A triangle in the magnetic field B = 6

The vertices are (0, 0), (4, 3) and (0, 2). Bound the lowest eigenvalue λ₁ of the continuum (−i∇ − A)², with curl A = B and hard walls.

Bounds, including that on |A|, are rounded outwards (lower ones down, upper ones up). Percentages come from the printed bounds.

The flux is 6×4/2π = 3.82 quanta. Take A = B(0.3x − 0.7y + 0.7, 0.3x − 0.3y + 0.3).

corner | A/B | squared
(0, 0) | (0.7, 0.3) | 0.58
(4, 3) | (−0.2, 0.6) | 0.4
(0, 2) | (−0.7, −0.3) | 0.58

So |A| ≤ 0.762B, and by the triangle inequality no √λₙ moves faster than 0.762 per unit of B. If the bound so carried for level n exceeds Ritz value n − 1, Lehmann–Goerisch restores tight lower bounds below n. Each step thus spends at least one level. At B = 0, where Lehmann–Goerisch starts the chain from Liu's bound on a higher level, 7.5749 ≤ λ₁ ≤ 7.5750. Each row carries one bound to the next field, checks it against the Ritz value below it, and encloses λ₁ there.

at the old B | new B | carried bound | Ritz | λ₁
λ₂₉ ≥ 118.0 | 0.05 | (√118.0 − 0.0381)² ≥ 117.1 | λ₂₈ ≤ 115.2 | 7.575 to 7.576
λ₂₆ ≥ 105.9 | 0.1 | (√105.9 − 0.0381)² ≥ 105.1 | λ₂₅ ≤ 103.3 | 7.575 to 7.576
λ₂₄ ≥ 98.26 | 0.15 | (√98.26 − 0.0381)² ≥ 97.50 | λ₂₃ ≤ 95.41 | 7.575 to 7.576
λ₂₂ ≥ 92.34 | 0.2 | (√92.34 − 0.0381)² ≥ 91.60 | λ₂₁ ≤ 88.37 | 7.576 to 7.577
λ₂₁ ≥ 87.40 | 0.25 | (√87.40 − 0.0381)² ≥ 86.68 | λ₂₀ ≤ 85.51 | 7.577 to 7.578
λ₂₀ ≥ 83.02 | 0.3 | (√83.02 − 0.0381)² ≥ 82.32 | λ₁₉ ≤ 80.32 | 7.578 to 7.579
λ₁₈ ≥ 78.04 | 0.45 | (√78.04 − 0.1143)² ≥ 76.03 | λ₁₇ ≤ 73.88 | 7.583 to 7.584
λ₁₇ ≥ 73.30 | 0.5 | (√73.30 − 0.0381)² ≥ 72.64 | λ₁₆ ≤ 70.92 | 7.585 to 7.586
λ₁₆ ≥ 70.17 | 0.65 | (√70.17 − 0.1143)² ≥ 68.26 | λ₁₅ ≤ 67.42 | 7.592 to 7.593
λ₁₅ ≥ 66.78 | 0.95 | (√66.78 − 0.2286)² ≥ 63.09 | λ₁₄ ≤ 62.30 | 7.612 to 7.613
λ₁₄ ≥ 61.76 | 1.05 | (√61.76 − 0.0762)² ≥ 60.56 | λ₁₃ ≤ 59.46 | 7.620 to 7.621
λ₁₃ ≥ 59.16 | 1.3 | (√59.16 − 0.1905)² ≥ 56.26 | λ₁₂ ≤ 55.52 | 7.645 to 7.646
λ₁₂ ≥ 55.24 | 1.75 | (√55.24 − 0.3429)² ≥ 50.26 | λ₁₁ ≤ 49.63 | 7.702 to 7.703
λ₁₁ ≥ 49.44 | 1.8 | (√49.44 − 0.0381)² ≥ 48.90 | λ₁₀ ≤ 48.14 | 7.709 to 7.710
λ₁₀ ≥ 47.98 | 2.15 | (√47.98 − 0.2667)² ≥ 44.35 | λ₉ ≤ 43.97 | 7.766 to 7.767
λ₉ ≥ 43.76 | 2.55 | (√43.76 − 0.3048)² ≥ 39.82 | λ₈ ≤ 39.33 | 7.844 to 7.845
λ₈ ≥ 39.24 | 2.9 | (√39.24 − 0.2667)² ≥ 35.96 | λ₇ ≤ 35.79 | 7.922 to 7.923
λ₇ ≥ 35.65 | 3.4 | (√35.65 − 0.381)² ≥ 31.24 | λ₆ ≤ 30.76 | 8.051 to 8.052
λ₆ ≥ 30.72 | 3.8 | (√30.72 − 0.3048)² ≥ 27.43 | λ₅ ≤ 26.93 | 8.169 to 8.170
λ₅ ≥ 26.91 | 4.25 | (√26.91 − 0.3429)² ≥ 23.47 | λ₄ ≤ 23.16 | 8.315 to 8.316
λ₄ ≥ 23.13 | 4.95 | (√23.13 − 0.5334)² ≥ 18.28 | λ₃ ≤ 17.96 | 8.574 to 8.575
λ₃ ≥ 17.95 | 5.75 | (√17.95 − 0.6096)² ≥ 13.15 | λ₂ ≤ 13.07 | 8.914 to 8.915
λ₂ ≥ 13.05 | 6 | (√13.05 − 0.1905)² ≥ 11.70 | λ₁ ≤ 9.031 | 9.02999 to 9.03009

After 23 steps with 601 quintic functions (5.4 s), 9.02999 ≤ λ₁ ≤ 9.03009, a width of 0.0069% of the magnetic shift, which is about 9.03009 − 7.5749 = 1.45519. The Landau bound λ₁ ≥ B reaches 66% of λ₁, and the diamagnetic bound, which is the field-free 7.5749, reaches 84%. Uncertified, the field-free state has the position covariance C ≈ [0.144, 0.0505; 0.0505, 0.0907], so its shift B² det C/tr C ≈ 1.61 in the best linear gauge is 1.11 times the true one.